The mixture A₅B₃ in a one-dimensional trap, with contact forces

Five bosons A of mass 1 and three bosons B of mass 6 move in ℝ, each with p²/2m + ½mx² (ħ = ω = 1). A pair at distance r has V = 0.25δ(r) for AA, V = −0.25δ(r) for AB and V = −0.25δ(r) for BB. E is the ground-state energy.

Bounds, including those on the pairs' levels, are rounded outwards (lower ones down, upper ones up). The gap and percentages come from the printed numbers.

The total mass is 5 + 18 = 23. Post's identity makes H − 1/2 a sum of pair terms ½wp² + ½kr² + V, with k = mm′/23 and w = (m + m′)²/(23mm′). For gδ(r) the lowest level is η√(wk), where 2Γ(¾ − η/2)/Γ(¼ − η/2) = −γ and γ = g/(w³k)^¼.
pair | number | k | w | √(wk) | γ | η | level ≥
AA | 10 | 1/23 | 4/23 | 0.08696 | 2.033 | 1.0884 | 0.0946
AB | 15 | 6/23 | 49/138 | 0.3043 | −0.7605 | −0.0820 | −0.0250
BB | 3 | 36/23 | 4/23 | 0.5217 | −0.8299 | −0.1532 | −0.0800
So E ≥ 0.5 + 10 × 0.0946 − 15 × 0.0250 − 3 × 0.0800 = 0.8310.

The internal kinetic energy of A₅ and B₃ can be reshared, since any normalized mix of pᵢ − P/N, pⱼ − P′/N′ and two species' relative momentum is conjugate to r, with P and P′ their total momenta. A share s from N bosons of total mass M gives like pairs w = 4s/M, and n unlike pairs √w = Σ√(s(N − 1)²/Mn) + √((M + M′)²/23MM′n). A gives 0.14 (was 5/23) to AA and 0.86 (was 18/23) to AB; B gives 0.19 (was 5/23) to AB and 0.81 (was 18/23) to BB (10 ms to optimize).
pair | w, rounded down | √(wk) | γ | η | level ≥
AA | 0.14 × 4/5 ≥ 0.11200 | 0.06978 | 2.828 | 1.1745 | 0.0819
AB | [√(0.86 × 16/75) + √(0.19 × 2/135) + √(23/1350)]² ≥ 0.37443 | 0.3125 | −0.7308 | −0.0527 | −0.0165
BB | 0.81 × 2/9 ≥ 0.18000 | 0.5308 | −0.8088 | −0.1312 | −0.0697
Now E ≥ 0.5 + 10 × 0.0819 − 15 × 0.0165 − 3 × 0.0697 = 0.8624.

From above take exp(−½Σar²), with a = −0.0021 for AA, 0.39 for AB and 2.8 for BB. A pair has ⟨r²⟩ = (1/2)R and ⟨δ⟩ = 1/√(πR), where R is its resistance in a network of conductances a. Modes within A have stiffness −5 × 0.0021 + 3 × 0.39 = 1.1595 and within B have stiffness 5 × 0.39 + 3 × 2.8 = 10.35. Energies are rounded up.
pair | R | (1/4)a(1/m + 1/m′) | (1/4)kR | ⟨V⟩ | all such pairs
AA | 2/1.1595 ≈ 1.725 | −0.0010 | 0.0188 | 0.1074 | 1.2520
AB | (4/5)/1.1595 + (2/3)/10.35 + 1/5.850 ≈ 0.9253 | 0.1138 | 0.0604 | −0.1466 | 0.4140
BB | 2/10.35 ≈ 0.19324 | 0.2334 | 0.0757 | −0.3208 | −0.0351
With the centre of mass, E ≤ 2.1309.

So 0.8624 ≤ E ≤ 2.1309. The gap 1.2685 is 30% of the trial state's Σ|⟨V⟩| = 4.24, and resharing closed 2% of Post's. Gaussians of the unrounded widths overshoot the reshared levels by totals of 0.6053 for AA, 0.4720 for AB and 0.1724 for BB, leaving 0.0188 for the trial state's extra kinetic energy and rounding. Attraction wins, as E is below the free 4.

Changing only AB gives:
V for AB | A's share to AB | Post | reshared | upper
0.25δ(r) | 0.697 | 4.966 | 5.047 | 5.845
−0.125δ(r) | 0.79 | 2.349 | 2.376 | 3.172
−0.5δ(r) | 0.937 | −3.663 | −3.200 | −0.323